Error bounds on the electron repulsion of BBr

BBr has a bond of 1.90 Å, with z pointing from B to Br. Ĥ is the Coulomb Hamiltonian of 10 electrons (30 more are frozen) in 8 orbitals: 8σ² 9σ² 4π⁴ 10σ² of Hartree–Fock (RHF) in cc-pVTZ, and the 3 virtual combinations closest to the STO-3G space. Its rounded integrals define a finite-basis problem, not the continuum one. Energies are in mEh, with totals counted from E(RHF) = −2597.089 Eh. The Fock levels are 8σ −1061 (87% on Br), 9σ −624 (61% on Br), 4π −467 (93% on Br), 10σ −375 (81% on B), 5π 156 (93% on B) and 11σ 380 (66% on B). Percentages are uncertified weights of orbitals on atoms and, below, of vectors in excitations i → a of the RHF determinant (only the largest are listed).

ψ is the lowest of 328 ¹A₁ states (in C₂v), and A is the electron repulsion, Σ1/r_ij over pairs of the 10 active electrons (in Eh). Operators are projected on these states. Atomic orbitals are the valence STO-3G functions, projected on the active orbitals and Löwdin-orthogonalized. Enclose ⟨A⟩ in ψ from the means E, a and standard deviations σ, Δ of Ĥ, A in trial states φ: configuration interaction truncated by excitation rank. A sharp floor under the second level may be used. Bounds are rounded outwards. Widths are taken from the printed bounds; other table entries, intermediate steps and diagnostics use unrounded values.

As an exception, ratios quoted in the text come from the printed numbers. Bounds on sin θ are rounded up, and the worst-case cos θ down.

On the ¹A₁ states, verified factorizations give A₋ = 14.37 ≤ A ≤ A₊ = 19.79. The determinant's Δ² = 0.554² is 49% 10σ → 11σ, 18% 4π → 5π and 17% 8σ → 11σ, and its σ² = 220² is 16% 9σ 4π → 5π 11σ, 13% 10σ² → 5π² and 12% 9σ 10σ → 5π². The second ¹A₁ level (86% 4π → 5π), rounded down, is β = 257. A verified Cholesky factorization of Ĥ − β plus a rank-one term proves that only ψ lies below it (this step needs the whole matrix, and is not timed below).

Write ψ = φ cos θ + χ sin θ, with χ ⊥ φ. Any admixture of levels above β adds to the spread of φ's energy, so (Temple, Eckart) tan θ ≤ σ/(β − E), which for CISD is 73.38/(257 + 48.0): at worst, sin θ = 0.234 and cos θ = 0.9722. If B ⪰ 0 has mean b in φ, Cauchy–Schwarz gives ⟨B⟩ ≥ ⟨ψ|B|φ⟩²/b ≥ (b cos θ − Δ sin θ)²/b for a positive bracket (Weinhold). Here a = 15.531 and Δ = 0.5139. For B = A − 14.37 the bracket is 1.161×0.9722 − 0.5139×0.234 = 1.008, so ⟨A⟩ ≥ 14.37 + 1.008²/1.161 ≈ 15.24. For B = 19.79 − A the bracket is 4.259×0.9722 − 0.5139×0.234 = 4.020, so ⟨A⟩ ≤ 19.79 − 4.020²/4.259 ≈ 16.00.

The same steps for each trial state, with the milliseconds taken to find it, give:
φ | dimension | ms | E | σ | a | Δ | sin θ ≤ | lower | upper
RHF | 1 | <0.1 | 0.0 | 220 | 15.593 | 0.554 | 0.651 | 14.63 | 17.89
CISD | 44 | 0.3 | −48.0 | 73.4 | 15.531 | 0.514 | 0.234 | 15.24 | 16.00
CISDT | 127 | 0.6 | −49.6 | 45.1 | 15.532 | 0.509 | 0.146 | 15.36 | 15.77
CISDTQ | 251 | 2 | −50.6 | 11.4 | 15.529 | 0.507 | 0.0370 | 15.490 | 15.573
CISDTQ5 | 309 | 4 | −50.6 | 1.62 | 15.529 | 0.507 | 0.00526 | 15.524 | 15.535

The RHF value, 15.5934, is first excluded by CISDTQ, and CISDTQ5 proves that correlation in this space lowers ⟨A⟩ by 0.058 to 0.070 Eh. The width at CISDTQ5 is 17% of 0.0639, the distance from RHF's 15.5934 to the uncertified true 15.5295.

Diagonalization (uncertified) gives E₀ = −50.64 and ⟨A⟩ = 15.5295, and locates the slack. For some of the trial states, the table compares the bound on sin θ that an exact E₀ would allow with the true value, and then shows what the error χ is made of and how much it changes ⟨A⟩:
φ | E − E₀ | Eckart's √((E − E₀)/(β − E₀)) | true sin θ | χ | unsigned cosine of χ and (A − a)φ | linear term, sin 2θ ⟨χ, Aφ⟩ | ⟨A⟩ − a
CISD | 2.6 | 0.092 | 0.042 | 54% triples | 0.058 | −0.0025 | −0.0018
CISDT | 1.0 | 0.059 | 0.025 | 88% quadruples | 0.11 | −0.0027 | −0.0022
CISDTQ | 0.041 | 0.012 | 0.0039 | 91% 5-fold excitations | 0.0071 | −2.8×10⁻⁵ | −1.5×10⁻⁵
CISDTQ5 | 0.00056 | 0.0014 | 0.00037 | 94% 6-fold excitations | 0.015 | −5.6×10⁻⁶ | −5.5×10⁻⁶

At CISDT, the bound on sin θ is 5.8 times the truth: it allows for an error only 308 above E₀, while the root-mean-square excitation is 1820. For CISDT, (A − a)φ is 83% singles and χ mainly quadruples, and taking the two as parallel overstates the linear term 9.1-fold.

With CISDTQ5's sin θ ≤ 0.00526, other observables are bounded too:
observable | range | RHF | a | Δ | lower | upper
valence population of B, the number of electrons in its atomic orbitals | [2, 8] | 2.948 | 3.004 | 0.740 | 2.996 | 3.013
B–Br midpoint density, the density of all electrons halfway between those nuclei (in a₀⁻³) | [0.003, 0.177] | 0.1764 | 0.17493 | 0.0136 | 0.17478 | 0.17508

Varying B–Br, with new orbitals, CISDTQ5 gives:
B–Br | β − E | σ | sin θ ≤ | range | a | Δ | lower | upper
1.70 Å | 354 | 2.43 | 0.00686 | [14.8, 20.27] | 15.975 | 0.450 | 15.968 | 15.982
1.90 Å | 308 | 1.62 | 0.00526 | [14.37, 19.79] | 15.529 | 0.507 | 15.524 | 15.535
2.20 Å | 243 | 0.758 | 0.00312 | [13.82, 19.11] | 14.9879 | 0.554 | 14.9844 | 14.9915
2.60 Å | 178 | 0.952 | 0.00537 | [13.21, 18.34] | 14.414 | 0.570 | 14.408 | 14.421
3.00 Å | 135 | 0.805 | 0.00599 | [12.68, 17.75] | 13.957 | 0.572 | 13.950 | 13.964

So ⟨A⟩ falls at each step from 1.70 Å to 3.00 Å.